Bounds along a uniform stretch of LiHeH⁴⁺ (equilateral triangle)

Two electrons move in the continuum around fixed nuclei: Li, He and H form an equilateral triangle of side R. In atomic units Ĥ = h₁ + h₂ + 1/r₁₂ + 11/R, with h = −∇²/2 − 3/r_Li − 2/r_He − 1/r_H, and the last term of Ĥ is the Coulomb energy among the centres. The point group is Cs, with Li at (0.44, 0, 0)R, He at (−0.50, 0.33, 0)R and H at (−0.31, −0.65, 0)R. Enclose the lowest singlet and triplet at R = 0.8, 1.25 and 2, and the two-electron levels between those sizes.

Bounds are rounded outwards (lower ones down, upper ones up), with a²L rounded down and the tangents' coefficients up. Gaps come from the printed numbers.

Certified lower bounds on the lowest few levels of h are:

R | 1a′ | 2a′ | 3a′ | 1a″
0.8 | −8.564 | −5.151 | −4.036 | −3.597
1.25 | −7.020 | −4.852 | −3.557 | −3.107
2 | −6.020 | −4.055 | −2.930 | −2.550

The electrons' repulsion is positive, so filling those levels gives a lower bound, called bare. Bazley's bound restores part of the repulsion, by the Cauchy–Schwarz inequality 1/r₁₂ ≥ (Q r₁₂ Q)⁻¹ on a set Q of orbital pairs. Correlated Gaussians give the upper bound. If that lies below Bazley's bound ρ on the next level of the same symmetry (or a later one, if several are treated together), their residual, weighted by the inverse kinetic energy, gives a third lower bound (Temple and Lehmann). The lowest singlet has no node and so is totally symmetric, while for other spins the lower bounds are taken over every symmetry and Gaussians are tried in the likeliest. The leading configurations' weights are uncertified. These first tables omit the Coulomb energy among the centres, and give in brackets the gap to the upper bound as a share of the trial function's mean electron repulsion W.

R | lowest singlet found | W | bare | Bazley | ρ | best enclosure
0.8 | ¹A′ (1a′)² 98% | 1.612 | −17.128 | −15.504 (6.7%) | −12.276 | [−15.3964173, −15.3963649] (0.0033%)
1.25 | ¹A′ (1a′)² 94%, 1a′ 2a′ 4% | 1.406 | −14.040 | −12.557 (7.7%) | −10.78 | [−12.4486752, −12.4485903] (0.0060%)
2 | ¹A′ (1a′)² 93%, 1a′ 2a′ 4% | 1.483 | −12.040 | −10.493 (9.5%) | −9.487 | [−10.3524870, −10.3524236] (0.0043%)

R | lowest triplet found | W | bare | Bazley | ρ | best enclosure
0.8 | ³A′ 1a′ 2a′ over 99% | 0.993 | −13.715 | −12.712 (2.3%) | −11.676 | [−12.689724, −12.689288] (0.044%)
1.25 | ³A′ 1a′ 2a′ over 99% | 0.778 | −11.872 | −11.085 (2.1%) | −9.816 | [−11.068896, −11.068736] (0.021%)
2 | ³A′ 1a′ 2a′ over 99% | 0.529 | −10.075 | −9.541 (3.2%) | −8.372 | [−9.5238791, −9.5238099] (0.013%)

R | triplet − singlet with Bazley's bounds | with the best
0.8 | [2.6843649, 2.814712] | [2.7066409, 2.7071293]
1.25 | [1.3635903, 1.488264] | [1.3796943, 1.3799392]
2 | [0.8114236, 0.9691901] | [0.8285445, 0.8286771]

Scaling lengths by R turns R²Ĥ into a kinetic energy plus R times a fixed potential, so for the total energy R²E is concave. At each size a, adding the centres' unrounded energy gives totals L ≤ E ≤ U. Chords of a²L bound R²E from below, and the trial function, of kinetic energy T, gives the tangent a²T + a(U − T)R from above. U is raised by 0.0001, which covers the rounding of T for R ≥ a/2.

a | singlet [L, U] | T | a²L | tangent | halfway to the next size
0.8 | [−1.6465, −1.6462] | 7.9277 | −1.0538 | 5.0738 − 7.6591R | E(1.025) ∈ [−3.22, −2.64]
1.25 | [−3.6487, −3.6484] | 6.8298 | −5.7011 | 10.6716 − 13.0977R | E(1.625) ∈ [−4.76, −4.01]
2 | [−4.8525, −4.8523] | 7.0128 | −19.4100 | 28.0512 − 23.7302R | —

a | triplet [L, U] | T | a²L | tangent | halfway to the next size
0.8 | [1.0602, 1.0609] | 9.0022 | 0.6785 | 5.7615 − 6.3530R | E(1.025) ∈ [−1.37, −0.75]
1.25 | [−2.2689, −2.2686] | 7.5250 | −3.5452 | 11.7579 − 12.2420R | E(1.625) ∈ [−3.72, −3.08]
2 | [−4.0239, −4.0237] | 6.6002 | −16.0956 | 26.4008 − 21.2478R | —